# A lower bound on the energy of every unrestricted Hartree–Fock determinant with a given spin projection: 4 electrons in 3 orbitals of Ni(CO)₄

Ni(CO)₄, tetrahedral at the metal. Bond lengths in Å: C8–O9 1.15. We keep 4 electrons in 3 localized RHF/6-31G orbitals, and freeze the other 80. Filled in the mean field: 1 = π(C8–O9), 2 = dz²(Ni). Empty: 3 = π*(C8–O9).

H = Σ h_pq E_pq + ½ Σ (pq|rs) (E_pq E_rs − δ_qr E_ps), where E_pq = a†_p↑ a_q↑ + a†_p↓ a_q↓. It is defined by these rounded integrals, in units of 5 millihartree, with h_pq = h_qp and (pq|rs) = (qp|rs) = (rs|pq). Any others are zero.
h11 = −337, h22 = −356, h33 = −260, h12 = −2, h13 = 4, h23 = 8
(11|11) = 127, (11|22) = 41, (11|33) = 100, (22|22) = 172, (22|33) = 62, (33|33) = 107
(13|13) = 27, (23|23) = 4
(11|12) = −1, (11|13) = −24, (11|23) = 6, (22|12) = −3, (22|13) = 10, (22|23) = −18, (33|12) = 1, (33|13) = 5, (33|23) = 5
(12|13) = 3, (12|23) = 1

Proved bounds are rounded outwards, and the gaps between them come from the printed numbers. Means, estimates and other approximate numbers below are rounded one at a time, so a list of them can miss its exact total in the last digit, and one that shows as zero may just be small.

Let E be the lowest energy of any single determinant with two up and two down electrons, whose orbitals are real combinations of these and may differ between the spins. A self-consistent field calculation finds only a stationary point. The aim is to prove how far below it the global minimum can be.

## The energy as a quadratic polynomial

A determinant is described by a density matrix γ for each spin, which is symmetric, has γ² = γ, and has the number of electrons as its trace. The mean-field determinant |220⟩ has the energy −923. If δ↑ and δ↓ are the changes in γ from it, and δ is their sum, the energy changes by exactly
Σ_σ tr F_σ δ_σ + ½ Σ (pq|rs) δ_pq δ_rs − ½ Σ_σ Σ (pr|qs) δ_σpq δ_σrs.
Its Fock matrix F_σpq = h_pq + Σ (pq|rs)(γ↑ + γ↓)_rs − Σ (pr|qs) γ_σrs is
for both spins: F11 = −128, F22 = −102, F33 = 33, F12 = −6, F13 = −1, F23 = −1
The exchange term makes this polynomial non-convex. But we may add Σ_σ tr Λ_σ (γ_σ² − γ_σ) for any symmetric matrices Λ, as that is zero for every determinant. It adds tr Λ δ² to the quadratic part. If that makes it positive definite, completing the square gives a lower bound. We settle for the first such bound that comes within 2 millihartree of our upper bound, if one does.

## The natural multipliers

To cancel the linear terms among the filled orbitals and among the empty ones, take Λ = γ (μ − F) γ + (1 − γ)(F − μ)(1 − γ), where μ is free because the trace of δ_σ is zero. That leaves only the elements of F between filled and empty orbitals, which vanish at a stationary point. Choose μ to make the quadratic part as positive as possible:
for both spins, μ = −4: Λ11 = 124, Λ22 = 98, Λ33 = 37, Λ12 = 6

Two kinds of change are most likely to make the quadratic part negative, because they move the two spins oppositely and so cost no Coulomb energy. Let Δ = F_aa − F_ii, averaged over the spins that move. Rotating a filled orbital i towards an empty one a, with δ↑_ia = −δ↓_ia = x, gives 2x² (Δ − (ii|aa) − (ia|ia)). Moving occupation, with δ↑_aa = −δ↑_ii = −δ↓_aa = δ↓_ii = x, gives 2x² (Δ − ½ (ii|ii) − ½ (aa|aa) + (ia|ia)).

| i → a | Δ | bracket for rotating | bracket for moving occupation |
| --- | --- | --- | --- |
| 1 → 3 | 161 | 34 | 71 |
| 2 → 3 | 135 | 69 | −0.5 |

Here the quadratic part isn't positive. Its lowest eigenvalue, for tr δ↑² + tr δ↓² = 1, is about −4.2. For example, with the nonzero elements
δ↑22 = 1, δ↑33 = −1, δ↓22 = −1, δ↓33 = 1
it is −1. Either there is a lower determinant, or these multipliers are too weak to show that there isn't.

Going downhill numerically from 40 random starts finds nothing that is even a millihartree lower.

## Using the limits on the occupations

So far nothing says directly that each occupation lies between 0 and 1. The term (pp|pp) δ↑_pp δ↓_pp can then be negative even for a filled or an empty orbital, by taking one spin's occupation outside that range. But γ↑_pp γ↓_pp and (1 − γ↑_pp)(1 − γ↓_pp) are nonnegative, so we may subtract multiples of them, which cancels part of that term. Tuning for the most positive quadratic part, with a penalty on large multiples, and then rounding, subtract
78(1 − γ↑11)(1 − γ↓11) + 42(1 − γ↑22)(1 − γ↓22) + 36 γ↑33 γ↓33

Use the same rule for Λ. Choose μ to make the quadratic part as positive as possible, and round:
for both spins, μ = −9: Λ11 = 119, Λ22 = 93, Λ33 = 42, Λ12 = 6

An exact Cholesky factorization shows that the quadratic part is positive definite on traceless δ↑ and δ↓. Its lowest eigenvalue, for tr δ↑² + tr δ↓² = 1, is about 12. Completing the square on the linear terms that remain puts the polynomial's minimum at most 0.04 below −923, so E ≥ −923.04.

## What correlation adds

Let E′ be the lowest energy of any state of 4 electrons.

H is small enough to diagonalize numerically, so we use the ground state and its energy to choose a short trial state, allowing up to six configurations and 20 determinants in all. For an upper bound, mix these configurations, where |↑2↓⟩ means a†_1↑ a†_2↑ a†_2↓ a†_3↓ acting on the vacuum, and so on:
φ1 = |220⟩
φ2 = |022⟩
φ3 = |↑2↓⟩ − |↓2↑⟩
The determinant |220⟩ has the energy −2·337 − 2·356 + 127 + 172 + 4·41 = −923. By the Slater–Condon rules, the lower triangle of ⟨φi|H + 923|φj⟩ is
φ1: 0
φ2: 27, 210
φ3: −2, 56, 230
Take ψ′ = 20 φ1 − 3 φ2 + φ3. Then ⟨ψ′|H + 923|ψ′⟩ = −1536 and ⟨ψ′|ψ′⟩ = 411, so E′ ≤ −923 − 1536/411 ≤ −926.73.

So no such determinant comes within 3.69 of the true energy.

## Result

So −923.04 ≤ E ≤ −923.00 is proved for this Hamiltonian. No such determinant is more than 0.04 below the mean-field one.

# The same method for 4 electrons in 3 orbitals of Ni(CO)₄ with its Ni–C2, Ni–C4, Ni–C6 and Ni–C8 bonds stretched to 2.50 Å

Ni(CO)₄, tetrahedral at the metal, with its Ni–C2, Ni–C4, Ni–C6 and Ni–C8 bonds stretched from 1.76 to 2.50 Å. Bond lengths in Å: C8–O9 1.15. We keep 4 electrons in 3 localized RHF/6-31G orbitals, and freeze the other 80. Filled in the mean field: 1 = π(C8–O9), 2 = dz²(Ni). Empty: 3 = π*(C8–O9).

H = Σ h_pq E_pq + ½ Σ (pq|rs) (E_pq E_rs − δ_qr E_ps), where E_pq = a†_p↑ a_q↑ + a†_p↓ a_q↓. It is defined by these rounded integrals, in units of 5 millihartree, with h_pq = h_qp and (pq|rs) = (qp|rs) = (rs|pq). Any others are zero.
h11 = −319, h22 = −311, h33 = −228, h13 = 13, h23 = 4
(11|11) = 127, (11|22) = 32, (11|33) = 102, (22|22) = 188, (22|33) = 42, (33|33) = 111
(13|13) = 28, (23|23) = 1
(11|12) = −1, (11|13) = −24, (11|23) = 4, (22|12) = −1, (22|13) = 6, (22|23) = −10, (33|13) = 5, (33|23) = 3
(12|13) = 1

Let E be the lowest energy of any single determinant with two up and two down electrons, whose orbitals are real combinations of these and may differ between the spins.

## The energy as a quadratic polynomial

The mean-field determinant |220⟩ has the energy −817.
Its Fock matrix F_σpq = h_pq + Σ (pq|rs)(γ↑ + γ↓)_rs − Σ (pr|qs) γ_σrs is
for both spins: F11 = −128, F22 = −59, F33 = 31, F12 = −2, F13 = 1, F23 = 1

## The natural multipliers

Choose μ to make the quadratic part as positive as possible:
for both spins, μ = 18: Λ11 = 146, Λ22 = 77, Λ33 = 13, Λ12 = 2

| i → a | Δ | bracket for rotating | bracket for moving occupation |
| --- | --- | --- | --- |
| 1 → 3 | 159 | 29 | 68 |
| 2 → 3 | 90 | 47 | −58.5 |

Here the quadratic part isn't positive. Its lowest eigenvalue, for tr δ↑² + tr δ↓² = 1, is about −30. For example, with the nonzero elements
δ↑22 = 1, δ↑33 = −1, δ↓22 = −1, δ↓33 = 1
it is −117. Either there is a lower determinant, or these multipliers are too weak to show that there isn't.

Going downhill numerically from 40 random starts finds nothing that is even a millihartree lower.

## Using the limits on the occupations

Tuning for the most positive quadratic part, with a penalty on large multiples, and then rounding, subtract
83(1 − γ↑11)(1 − γ↓11) + 136(1 − γ↑22)(1 − γ↓22) + 41 γ↑33 γ↓33

Use the same rule for Λ. Choose μ to make the quadratic part as positive as possible, and round:
for both spins, μ = −17: Λ11 = 111, Λ22 = 42, Λ33 = 48, Λ12 = 2

An exact Cholesky factorization shows that the quadratic part is positive definite on traceless δ↑ and δ↓. Its lowest eigenvalue, for tr δ↑² + tr δ↓² = 1, is about 10. Completing the square on the linear terms that remain puts the polynomial's minimum at most 0.06 below −817, so E ≥ −817.06.

## What correlation adds

Let E′ be the lowest energy of any state of 4 electrons.

H is small enough to diagonalize numerically, so we use the ground state and its energy to choose a short trial state, allowing up to six configurations and 20 determinants in all. For an upper bound, mix these configurations, where |220⟩ means a†_1↑ a†_1↓ a†_2↑ a†_2↓ acting on the vacuum, and so on:
φ1 = |220⟩
φ2 = |022⟩
The determinant |220⟩ has the energy −2·319 − 2·311 + 127 + 188 + 4·32 = −817. By the Slater–Condon rules, the lower triangle of ⟨φi|H + 817|φj⟩ is
φ1: 0
φ2: 28, 204
Take ψ′ = 20 φ1 − 3 φ2. Then ⟨ψ′|H + 817|ψ′⟩ = −1524 and ⟨ψ′|ψ′⟩ = 409, so E′ ≤ −817 − 1524/409 ≤ −820.72.

So no such determinant comes within 3.66 of the true energy.

## Result

So −817.06 ≤ E ≤ −817.00 is proved for this Hamiltonian. No such determinant is more than 0.06 below the mean-field one.

# The same method for 4 electrons in 3 orbitals of Ni(CO)₄ with its Ni–C2, Ni–C4, Ni–C6 and Ni–C8 bonds stretched to 4.55 Å

Ni(CO)₄, tetrahedral at the metal, with its Ni–C2, Ni–C4, Ni–C6 and Ni–C8 bonds stretched from 1.76 to 4.55 Å. Bond lengths in Å: C8–O9 1.15. We keep 4 electrons in 3 localized RHF/6-31G orbitals, and freeze the other 80. Filled in the mean field: 1 = π(C8–O9), 2 = dz²(Ni). Empty: 3 = π*(C8–O9).

H = Σ h_pq E_pq + ½ Σ (pq|rs) (E_pq E_rs − δ_qr E_ps), where E_pq = a†_p↑ a_q↑ + a†_p↓ a_q↓. It is defined by these rounded integrals, in units of 5 millihartree, with h_pq = h_qp and (pq|rs) = (qp|rs) = (rs|pq). Any others are zero.
h11 = −293, h22 = −271, h33 = −188, h13 = 20
(11|11) = 127, (11|22) = 20, (11|33) = 103, (22|22) = 194, (22|33) = 22, (33|33) = 114
(13|13) = 29
(11|13) = −24, (22|13) = 2, (33|13) = 5

Let E be the lowest energy of any single determinant with two up and two down electrons, whose orbitals are real combinations of these and may differ between the spins.

## The energy as a quadratic polynomial

The mean-field determinant |220⟩ has the energy −727.
Its Fock matrix F_σpq = h_pq + Σ (pq|rs)(γ↑ + γ↓)_rs − Σ (pr|qs) γ_σrs is
for both spins: F11 = −126, F22 = −37, F33 = 33

## The natural multipliers

Choose μ to make the quadratic part as positive as possible:
for both spins, μ = 31: Λ11 = 157, Λ22 = 68, Λ33 = 2

| i → a | Δ | bracket for rotating | bracket for moving occupation |
| --- | --- | --- | --- |
| 1 → 3 | 159 | 27 | 67.5 |
| 2 → 3 | 70 | 48 | −84 |

Here the quadratic part isn't positive. Its lowest eigenvalue, for tr δ↑² + tr δ↓² = 1, is about −42. For example, with the nonzero elements
δ↑22 = 1, δ↑33 = −1, δ↓22 = −1, δ↓33 = 1
it is −168. Either there is a lower determinant, or these multipliers are too weak to show that there isn't.

Going downhill numerically from 40 random starts finds nothing that is even a millihartree lower.

## Using the limits on the occupations

Tuning for the most positive quadratic part, with a penalty on large multiples, and then rounding, subtract
73(1 − γ↑11)(1 − γ↓11) + 160(1 − γ↑22)(1 − γ↓22) + 54 γ↑33 γ↓33

Use the same rule for Λ. Choose μ to make the quadratic part as positive as possible, and round:
for both spins, μ = −11: Λ11 = 115, Λ22 = 26, Λ33 = 44

An exact Cholesky factorization shows that the quadratic part is positive definite on traceless δ↑ and δ↓. Its lowest eigenvalue, for tr δ↑² + tr δ↓² = 1, is about 9.6. There is no linear term, so E ≥ −727.00.

## What correlation adds

Let E′ be the lowest energy of any state of 4 electrons.

H is small enough to diagonalize numerically, so we use the ground state and its energy to choose a short trial state, allowing up to six configurations and 20 determinants in all. For an upper bound, mix these configurations, where |220⟩ means a†_1↑ a†_1↓ a†_2↑ a†_2↓ acting on the vacuum, and so on:
φ1 = |220⟩
φ2 = |022⟩
The determinant |220⟩ has the energy −2·293 − 2·271 + 127 + 194 + 4·20 = −727. By the Slater–Condon rules, the lower triangle of ⟨φi|H + 727|φj⟩ is
φ1: 0
φ2: 29, 205
Take ψ′ = 20 φ1 − 3 φ2. Then ⟨ψ′|H + 727|ψ′⟩ = −1635 and ⟨ψ′|ψ′⟩ = 409, so E′ ≤ −727 − 1635/409 ≤ −730.99.

So no such determinant comes within 3.99 of the true energy.

## Result

So it is proved that E = −727 exactly: the mean-field determinant is the global minimum.

# The same method for 4 electrons in 4 orbitals of cyclopropanol with its C2–C4 bond stretched to 2.30 Å

Cyclopropanol (C₃H₆O, SMILES OC1CC1, with its heavy atoms numbered from the left), with its C2–C4 bond stretched from 1.49 to 2.30 Å. Bond lengths in Å: C4–H10 1.08. We keep 4 electrons in 4 localized RHF/cc-pVDZ orbitals, and freeze the other 28. Filled in the mean field: 1 = σ(C4–H10), 2 = p(C2) + sp(C4). Empty: 3 = σ*(C2–C4), 4 = σ*(C4–H10).

H = Σ h_pq E_pq + ½ Σ (pq|rs) (E_pq E_rs − δ_qr E_ps), where E_pq = a†_p↑ a_q↑ + a†_p↓ a_q↓. It is defined by these rounded integrals, in units of 10 millihartree, with h_pq = h_qp and (pq|rs) = (qp|rs) = (rs|pq). Any others are zero.
h11 = −210, h22 = −151, h33 = −97, h44 = −120, h12 = −8, h13 = 1, h14 = −14, h23 = −24, h24 = −4, h34 = −1
(11|11) = 70, (11|22) = 38, (11|33) = 29, (11|44) = 64, (22|22) = 43, (22|33) = 35, (22|44) = 39, (33|33) = 47, (33|44) = 29, (44|44) = 64
(12|12) = 2, (13|13) = 1, (14|14) = 15, (23|23) = 10, (24|24) = 2, (34|34) = 1
(11|12) = 1, (11|13) = −1, (11|14) = 1, (11|23) = 9, (11|24) = 2, (22|12) = 1, (22|13) = 1, (22|14) = 8, (22|23) = 6, (33|14) = 5, (33|23) = −6, (44|12) = 1, (44|13) = −1, (44|23) = 9, (44|24) = 2
(12|13) = 1, (12|14) = 1, (12|23) = 1, (12|24) = 2, (12|34) = 1, (13|24) = 1, (13|34) = 1, (14|23) = 3, (23|24) = 1, (24|34) = 1

Let E be the lowest energy of any single determinant with two up and two down electrons, whose orbitals are real combinations of these and may differ between the spins.

## The energy as a quadratic polynomial

The mean-field determinant |2200⟩ has the energy −461.
Its Fock matrix F_σpq = h_pq + Σ (pq|rs)(γ↑ + γ↓)_rs − Σ (pr|qs) γ_σrs is
for both spins: F11 = −66, F22 = −34, F33 = 20, F44 = 69, F12 = −6, F13 = 1, F14 = 1, F23 = −1, F24 = −1, F34 = −2

## The natural multipliers

Choose μ to make the quadratic part as positive as possible:
for both spins, μ = −10: Λ11 = 56, Λ22 = 24, Λ33 = 30, Λ44 = 79, Λ12 = 6, Λ34 = −2

| i → a | Δ | bracket for rotating | bracket for moving occupation |
| --- | --- | --- | --- |
| 1 → 3 | 86 | 56 | 28.5 |
| 1 → 4 | 135 | 56 | 83 |
| 2 → 3 | 54 | 9 | 19 |
| 2 → 4 | 103 | 62 | 51.5 |

An exact Cholesky factorization shows that the quadratic part is positive definite on traceless δ↑ and δ↓. Its lowest eigenvalue, for tr δ↑² + tr δ↓² = 1, is about 0.21. Completing the square on the linear terms that remain puts the polynomial's minimum at most 0.17 below −461, so E ≥ −461.17.

## A lower determinant

Going downhill numerically from 40 random starts, and keeping the lowest result, leads to these orbitals, as unnormalized combinations of orbitals 1 to 4:
for both spins: (1, 0, −0.02, −0.01) and (0, 1, 0.03, 0.01)
Its occupations are about (2.00, 2.00, 0.00, 0.00), and its mean of S² is about 0.00. Evaluating its energy exactly gives E ≤ −461.13, which is about 0.13 below the mean field.

## What correlation adds

Let E′ be the lowest energy of any state of 4 electrons.

H is small enough to diagonalize numerically, so we use the ground state and its energy to choose a short trial state, allowing up to six configurations and 20 determinants in all. For an upper bound, mix these configurations, where |2200⟩ means a†_1↑ a†_1↓ a†_2↑ a†_2↓ acting on the vacuum, and so on:
φ1 = |2200⟩
φ2 = |2020⟩
φ3 = |0202⟩
φ4 = |↑↑↓↓⟩ − 2|↑↓↑↓⟩ + |↑↓↓↑⟩ + |↓↑↑↓⟩ − 2|↓↑↓↑⟩ + |↓↓↑↑⟩
The determinant |2200⟩ has the energy −2·210 − 2·151 + 70 + 43 + 4·38 − 2·2 = −461. By the Slater–Condon rules, the lower triangle of ⟨φi|H + 461|φj⟩ is
φ1: 0
φ2: 10, 78
φ3: 15, 0, 178
φ4: 18, 12, 12, 1536
Take ψ′ = 100 φ1 − 12 φ2 − 8 φ3 − φ4. Then ⟨ψ′|H + 461|ψ′⟩ = −26960 and ⟨ψ′|ψ′⟩ = 10220, so E′ ≤ −461 − 26960/10220 ≤ −463.63.

So no such determinant comes within 2.46 of the true energy.

## Result

So −461.17 ≤ E ≤ −461.13 is proved for this Hamiltonian. No such determinant is more than 0.04 below the one that was found.

# The same method for one C–N π bond and two lone pairs of the molecule C=NCl

The molecule CH₂ClN (SMILES C=NCl). Bond lengths in Å: C–N 1.25. We keep 6 electrons in 5 localized RHF/6-31G orbitals, and freeze the other 26. Filled in the mean field: 1 = sp(N), 2 = π(C–N), 3 = p(Cl). Empty: 4 = π*(C–N), 5 = outer sp(N). Outer orbitals lie beyond the valence shells.

H = Σ h_pq E_pq + ½ Σ (pq|rs) (E_pq E_rs − δ_qr E_ps), where E_pq = a†_p↑ a_q↑ + a†_p↓ a_q↓. It is defined by these rounded integrals, in millihartree, with h_pq = h_qp and (pq|rs) = (qp|rs) = (rs|pq). Any others are zero.
h11 = −2860, h22 = −2433, h33 = −2015, h44 = −2043, h55 = −1425, h15 = 398, h23 = −107, h24 = 438, h34 = 42
(11|11) = 785, (11|22) = 490, (11|33) = 262, (11|44) = 477, (11|55) = 635, (22|22) = 507, (22|33) = 244, (22|44) = 505, (22|55) = 421, (33|33) = 526, (33|44) = 239, (33|55) = 245, (44|44) = 532, (44|55) = 408, (55|55) = 563
(12|12) = 43, (13|13) = 1, (14|14) = 45, (15|15) = 138, (23|23) = 3, (24|24) = 159, (25|25) = 14, (34|34) = 10, (35|35) = 1, (45|45) = 13
(11|15) = −184, (11|23) = 17, (11|24) = −174, (11|34) = −21, (22|15) = −93, (22|23) = 4, (22|24) = −52, (22|34) = −30, (33|15) = −16, (33|23) = 6, (33|24) = −40, (33|34) = 38, (44|15) = −98, (44|23) = −1, (44|24) = −16, (44|34) = −34, (55|15) = −117, (55|23) = 13, (55|24) = −131, (55|34) = −17
(12|13) = 4, (12|14) = −42, (12|25) = −5, (12|35) = 1, (12|45) = 11, (13|14) = −4, (13|35) = 1, (14|25) = 7, (14|35) = −1, (14|45) = −13, (15|23) = −5, (15|24) = 66, (15|34) = 6, (23|24) = −18, (24|34) = −6, (25|35) = 1, (25|45) = −12, (35|45) = −1

Let E be the lowest energy of any single determinant with three up and three down electrons, whose orbitals are real combinations of these and may differ between the spins.

## The energy as a quadratic polynomial

The mean-field determinant |22200⟩ has the energy −8908.
Its Fock matrix F_σpq = h_pq + Σ (pq|rs)(γ↑ + γ↓)_rs − Σ (pr|qs) γ_σrs is
for both spins: F11 = −615, F22 = −504, F33 = −481, F44 = 185, F55 = 1024, F23 = −67

## The natural multipliers

Choose μ to make the quadratic part as positive as possible:
for both spins, μ = −48: Λ11 = 567, Λ22 = 456, Λ33 = 433, Λ44 = 233, Λ55 = 1072, Λ23 = 67

| i → a | Δ | bracket for rotating | bracket for moving occupation |
| --- | --- | --- | --- |
| 1 → 4 | 800 | 278 | 186.5 |
| 1 → 5 | 1639 | 866 | 1103 |
| 2 → 4 | 689 | 25 | 328.5 |
| 2 → 5 | 1528 | 1093 | 1007 |
| 3 → 4 | 666 | 417 | 147 |
| 3 → 5 | 1505 | 1259 | 961.5 |

Here the quadratic part isn't positive. Its lowest eigenvalue, for tr δ↑² + tr δ↓² = 1, is about −1.1. For example, with the nonzero elements
δ↑11 = −4, δ↑22 = −2, δ↑33 = 1, δ↑44 = 5, δ↑15 = 1, δ↑23 = −1, δ↑24 = 20, δ↑34 = −4, δ↓11 = 4, δ↓22 = 2, δ↓33 = −1, δ↓44 = −5, δ↓15 = −1, δ↓23 = 1, δ↓24 = −20, δ↓34 = 4
it is −1158. Either there is a lower determinant, or these multipliers are too weak to show that there isn't.

Going downhill numerically from 40 random starts finds nothing that is even a millihartree lower.

## Using the limits on the occupations

Tuning for the most positive quadratic part, with a penalty on large multiples, and then rounding, subtract
92 γ↑44 γ↓44

Use the same rule for Λ. Choose μ to make the quadratic part as positive as possible, and round:
for both spins, μ = −7: Λ11 = 608, Λ22 = 497, Λ33 = 474, Λ44 = 192, Λ55 = 1031, Λ23 = 67

An exact Cholesky factorization shows that the quadratic part is positive definite on traceless δ↑ and δ↓. Its lowest eigenvalue, for tr δ↑² + tr δ↓² = 1, is about 0.044. There is no linear term, so E ≥ −8908.0.

## What correlation adds

Let E′ be the lowest energy of any state of 6 electrons.

H is small enough to diagonalize numerically, so we use the ground state and its energy to choose a short trial state, allowing up to six configurations and 20 determinants in all. For an upper bound, mix these configurations, where |↑↑2↓↓⟩ means a†_1↑ a†_2↑ a†_3↑ a†_3↓ a†_4↓ a†_5↓ acting on the vacuum, and so on:
φ1 = |22200⟩
φ2 = |20220⟩
φ3 = |02202⟩
φ4 = |↑↑2↓↓⟩ − |↑↓2↑↓⟩ − |↓↑2↓↑⟩ + |↓↓2↑↑⟩
The determinant |22200⟩ has the energy −2·2860 − 2·2433 − 2·2015 + 785 + 507 + 526 + 4·490 + 4·262 + 4·244 − 2·43 − 2·1 − 2·3 = −8908. By the Slater–Condon rules, the lower triangle of ⟨φi|H + 8908|φj⟩ is
φ1: 0
φ2: 159, 715
φ3: 138, 0, 2362
φ4: 250, 242, 242, 7134
Take ψ′ = 50 φ1 − 10 φ2 − 3 φ3 − φ4. Then ⟨ψ′|H + 8908|ψ′⟩ = −119216 and ⟨ψ′|ψ′⟩ = 2613, so E′ ≤ −8908 − 119216/2613 ≤ −8953.6.

So no such determinant comes within 45.6 of the true energy.

## Result

So it is proved that E = −8908 exactly: the mean-field determinant is the global minimum.

# The same method for 5 electrons in 5 orbitals of MnH₃⁺

MnH₃⁺, trigonal planar at the metal. It lies in the xz plane. Bond lengths in Å: Mn–H3 1.67. We keep 5 electrons in 5 localized ROHF/def2-SVP orbitals of the quartet, and freeze the other 22. Filled in the mean field: 1 = σ(Mn–H3). Half filled: 2 = dxy(Mn), 3 = dyz(Mn), 4 = d(Mn). Empty: 5 = σ*(Mn–H3).

H = Σ h_pq E_pq + ½ Σ (pq|rs) (E_pq E_rs − δ_qr E_ps), where E_pq = a†_p↑ a_q↑ + a†_p↓ a_q↓. It is defined by these rounded integrals, in units of 10 millihartree, with h_pq = h_qp and (pq|rs) = (qp|rs) = (rs|pq). Any others are zero.
h11 = −266, h22 = −354, h33 = −352, h44 = −347, h55 = −238, h14 = −16, h15 = −46, h23 = 1, h45 = −11
(11|11) = 53, (11|22) = 48, (11|33) = 47, (11|44) = 46, (11|55) = 47, (22|22) = 90, (22|33) = 83, (22|44) = 83, (22|55) = 51, (33|33) = 90, (33|44) = 83, (33|55) = 50, (44|44) = 86, (44|55) = 49, (55|55) = 47
(12|12) = 1, (13|13) = 1, (14|14) = 2, (15|15) = 16, (23|23) = 4, (24|24) = 2, (25|25) = 1, (34|34) = 2, (35|35) = 1, (45|45) = 2
(11|14) = 2, (11|15) = −5, (11|23) = −1, (11|45) = 3, (22|14) = 5, (22|15) = 18, (22|45) = 4, (33|14) = 4, (33|15) = 18, (33|45) = 3, (44|14) = 5, (44|15) = 17, (44|45) = 4, (55|14) = 2, (55|45) = 3
(12|25) = 1, (13|35) = 1, (14|15) = 2, (14|23) = −1, (14|45) = 2, (15|45) = 1, (23|45) = −1

Let E be the lowest energy of any single determinant with four up and one down electron, whose orbitals are real combinations of these and may differ between the spins.

## The energy as a quadratic polynomial

The mean-field determinant |2↑↑↑0⟩ has the energy −1013.
Its Fock matrix F_σpq = h_pq + Σ (pq|rs)(γ↑ + γ↓)_rs − Σ (pr|qs) γ_σrs is
for spin up: F11 = −76, F22 = −99, F33 = −99, F44 = −95, F55 = −14, F14 = −5, F15 = −2, F23 = −1
for spin down: F11 = −72, F22 = −3, F33 = −3, F44 = −5, F55 = −10, F15 = 2, F23 = −1, F45 = 4

## The natural multipliers

Choose μ to make the quadratic part as positive as possible:
for spin up, μ = −31: Λ11 = 45, Λ22 = 68, Λ33 = 68, Λ44 = 64, Λ55 = 17, Λ14 = 5, Λ23 = 1
for spin down, μ = −44: Λ11 = 28, Λ22 = 41, Λ33 = 41, Λ44 = 39, Λ55 = 34, Λ23 = −1, Λ45 = 4

When only one spin can move, either kind gives x² (Δ − (ii|aa) + (ia|ia)).

| i → a | Δ | bracket for rotating | bracket for moving occupation |
| --- | --- | --- | --- |
| 1 → 2, down only | 69 | 22 | 22 |
| 1 → 3, down only | 69 | 23 | 23 |
| 1 → 4, down only | 67 | 23 | 23 |
| 1 → 5 | 62 | −1 | 28 |
| 2 → 5, up only | 85 | 35 | 35 |
| 3 → 5, up only | 85 | 36 | 36 |
| 4 → 5, up only | 81 | 34 | 34 |

Here the quadratic part isn't positive. Its lowest eigenvalue, for tr δ↑² + tr δ↓² = 1, is about −3.2. For example, with the nonzero elements
δ↑22 = 1, δ↑33 = 1, δ↑44 = 1, δ↑55 = −3, δ↑15 = 2, δ↓11 = 1, δ↓22 = −1, δ↓33 = −1, δ↓44 = −1, δ↓55 = 2, δ↓15 = −2
it is −41. Either there is a lower determinant, or these multipliers are too weak to show that there isn't.

## A lower determinant

Going downhill numerically from 40 random starts, and keeping the lowest result, leads to these orbitals, as unnormalized combinations of orbitals 1 to 5:
for spin up: (1, 0, 0, 0, 0.34), (0, 1, 0, 0, 0), (0, 0, 1, 0, 0) and (0, 0, 0, 1, −0.02)
for spin down: (1, 0, 0, 0, −0.32)
Its occupations are about (1.80, 1.00, 1.00, 1.00, 0.20), and its mean of S² is about 4.10. Evaluating its energy exactly gives E ≤ −1014.93, which is about 1.93 below the mean field.

Its Fock matrix, which the working uses unrounded, has these elements, apart from any that round to zero:
for spin up: F11 = −70.5, F22 = −98.6, F33 = −98.6, F44 = −95.1, F55 = −17.2, F14 = −6.4, F15 = −20.3, F23 = −0.8, F45 = −0.2
for spin down: F11 = −72.9, F22 = −1.4, F33 = −1.4, F44 = −2.9, F55 = −13, F14 = 1.6, F15 = 21.2, F23 = −0.8, F45 = 4.8

With the same rule for Λ about this determinant, the best choice is μ = −48 for spin up and μ = −44 for spin down.

The quadratic part's lowest eigenvalue is then about −0.57, which isn't enough.

## Using the limits on the occupations

Tuning for the most positive quadratic part, with a penalty on large multiples, and then rounding, subtract
31(1 − γ↑11)(1 − γ↓11)

Use the same rule for Λ. Choose μ to make the quadratic part as positive as possible, and round:
for spin up, μ = −48: Λ11 = 30.2, Λ22 = 50.6, Λ33 = 50.6, Λ44 = 47.2, Λ55 = 36.7, Λ14 = 5.8, Λ15 = −2.6, Λ23 = 0.8, Λ45 = 1.8
for spin down, μ = −46: Λ11 = 34.2, Λ22 = 44.6, Λ33 = 44.6, Λ44 = 43.1, Λ55 = 39.2, Λ14 = 1.5, Λ15 = 1.8, Λ23 = −0.8, Λ45 = 4.8

An exact Cholesky factorization shows that the quadratic part is positive definite on traceless δ↑ and δ↓. Its lowest eigenvalue, for tr δ↑² + tr δ↓² = 1, is about 1.3. Completing the square on the linear terms that remain puts the polynomial's minimum at most 0.83 below −1014.93, so E ≥ −1015.76.

## Tuning all the multipliers

Large enough multipliers always make the quadratic part positive, but they leave a linear term, and completing the square then costs something. Tuning all the multipliers numerically for the best bound, with a safety margin so that the quadratic part stays positive when they are rounded, gives
for spin up: Λ11 = 31.9, Λ22 = 50.6, Λ33 = 50.6, Λ44 = 47.1, Λ55 = 35, Λ14 = 5.7, Λ15 = −4.8, Λ23 = 0.8, Λ45 = 1.8
for spin down: Λ11 = 33.9, Λ22 = 44.8, Λ33 = 44.8, Λ44 = 43.4, Λ55 = 39.4, Λ14 = 1.5, Λ15 = 1.9, Λ23 = −0.8, Λ45 = 4.8
with no products of occupations subtracted.

An exact Cholesky factorization shows that the quadratic part is positive definite on traceless δ↑ and δ↓. Its lowest eigenvalue, for tr δ↑² + tr δ↓² = 1, is about 0.21. Completing the square on the linear terms that remain puts the polynomial's minimum at most 0.01 below −1014.93, so E ≥ −1014.94.

## What correlation adds

Let E′ be the lowest energy of any state of 5 electrons.

H is small enough to diagonalize numerically, so we use the ground state and its energy to choose a short trial state, allowing up to six configurations and 20 determinants in all. For an upper bound, mix these configurations, where |2↑↑↑0⟩ means a†_1↑ a†_1↓ a†_2↑ a†_3↑ a†_4↑ acting on the vacuum, and so on:
φ1 = |2↑↑↑0⟩
φ2 = |0↑↑↑2⟩
φ3 = |↑↑↑↑↓⟩ − |↑↑↑↓↑⟩ − |↑↑↓↑↑⟩ + |↓↑↑↑↑⟩
The determinant |2↑↑↑0⟩ has the energy −2·266 − 354 − 352 − 347 + 53 + 2·48 + 2·47 + 2·46 + 83 + 83 + 83 − 1 − 1 − 2 − 4 − 2 − 2 = −1013. By the Slater–Condon rules, the lower triangle of ⟨φi|H + 1013|φj⟩ is
φ1: 0
φ2: 16, 68
φ3: −7, 7, 76
Take ψ′ = 20 φ1 − 5 φ2 + 2 φ3. Then ⟨ψ′|H + 1013|ψ′⟩ = −1896 and ⟨ψ′|ψ′⟩ = 441, so E′ ≤ −1013 − 1896/441 ≤ −1017.29.

So no such determinant comes within 2.35 of the true energy.

## Result

So −1014.94 ≤ E ≤ −1014.93 is proved for this Hamiltonian. No such determinant is more than 0.01 below the one that was found.